Proving the ground-state spin of triafulvalene as a hopping varies

The molecule is C₆H₄, with the SMILES C1=CC1=C1C=C1. Its six carbons, numbered in that order, have one π orbital each, and the seven bonds are 1–2–3–4–5–6, 1–3 and 4–6. The Hamiltonian is H = −t Σ hᵢⱼ + U Σ nᵢ↑nᵢ↓, where hᵢⱼ = Σσ (c†ᵢσ cⱼσ + h.c.) hops along a bond. Here t = 1 and U = 2, so energies are in units of t.

Let H(λ) be this Hamiltonian with the hopping on 1–3, 2–3 and 4–5 multiplied by λ. E(S) is the finite model's lowest energy with six electrons and total spin S. Which spin is lowest at each point of 1 ≤ λ ≤ 2?

Lower bounds are rounded down, intervals where the spin is proved are rounded inwards, and those that contain a crossing outwards. Percentages come from the printed intervals.

Values on a grid prove nothing in between, but each E is a minimum of functions linear in λ, and so is concave. It therefore lies above the chord through any two lower bounds, between their points, and below the straight line ⟨H(λ)⟩ of any one trial state, whose slope is that state's hopping energy on the scaled bonds per unit λ. The lower bounds below come from verified Cholesky factorizations (the numbers of multiplets are 175 for S = 0 and 189 for S = 1; 0.2 s in all), and the lines from the lowest state at each point, rounded upwards.

λ | E(0) ≥ | line above E(0) | E(1) ≥ | line above E(1) | other spins ≥
1 | −4.9523 | −3.3638 − 1.5884λ | −4.5355 | −1.8907 − 2.6446λ | −2.7959
1.3 | −5.5260 | −2.5644 − 2.278λ | −5.4927 | −0.6145 − 3.7524λ | −3.3986
1.33 | −5.5955 | −2.4629 − 2.3552λ | −5.6068 | −0.4897 − 3.8473λ | −3.4644
1.4 | −5.8164 | 0.1539 − 4.2644λ | −5.8824 | −0.2578 − 4.0174λ | −3.6209
1.5 | −6.2454 | 0.2278 − 4.3153λ | −6.2925 | −0.0362 − 4.1708λ | −3.8507
2 | −8.4496 | 0.5161 − 4.4828λ | −8.4652 | 0.4478 − 4.4564λ | −5.0770

The lines above E(1) from λ = 1.5 and 2 meet at λ ≈ 1.69468, at a height of −7.1044. The nearest rival chord, under E(0), is at −7.1036 there and clears both ends too, so S = 1 on that whole interval. Between λ = 1.3 and 1.33, the chord under E(1) minus the line −2.5644 − 2.278λ above E(0) goes from 0.0331 to −0.01266, which gives S = 0 from 1.3 up to 1.321. Between λ = 1.33 and 1.3, the chord under E(0) minus the line −0.4897 − 3.8473λ above E(1) goes from 0.011109 to −0.03481, which gives S = 1 from 1.33 down to 1.3228. The points were chosen one at a time, each near the middle of a long stretch that was still open. Using every interval's chords and the lines from its two ends, they decide this much:

point added | proved | share of the range left open
1 and 2 | S = 0 on (1, 1.17); S = 1 on (1.99, 2) | 82%
1.5 | S = 0 on (1, 1.21); S = 1 on (1.48, 2) | 27%
1.4 | S = 0 on (1, 1.23); S = 1 on (1.37, 2) | 14%
1.3 | S = 0 on (1, 1.32); S = 1 on (1.34, 2) | 2.0%
1.33 | S = 0 on (1, 1.322); S = 1 on (1.3228, 2) | 0.080%

The singlet and the triplet cross somewhere in 1.3220 ≤ λ ≤ 1.3228. At λ = 1.33 their lines' slopes are −2.3552 and −3.8473, so raising λ favours the triplet.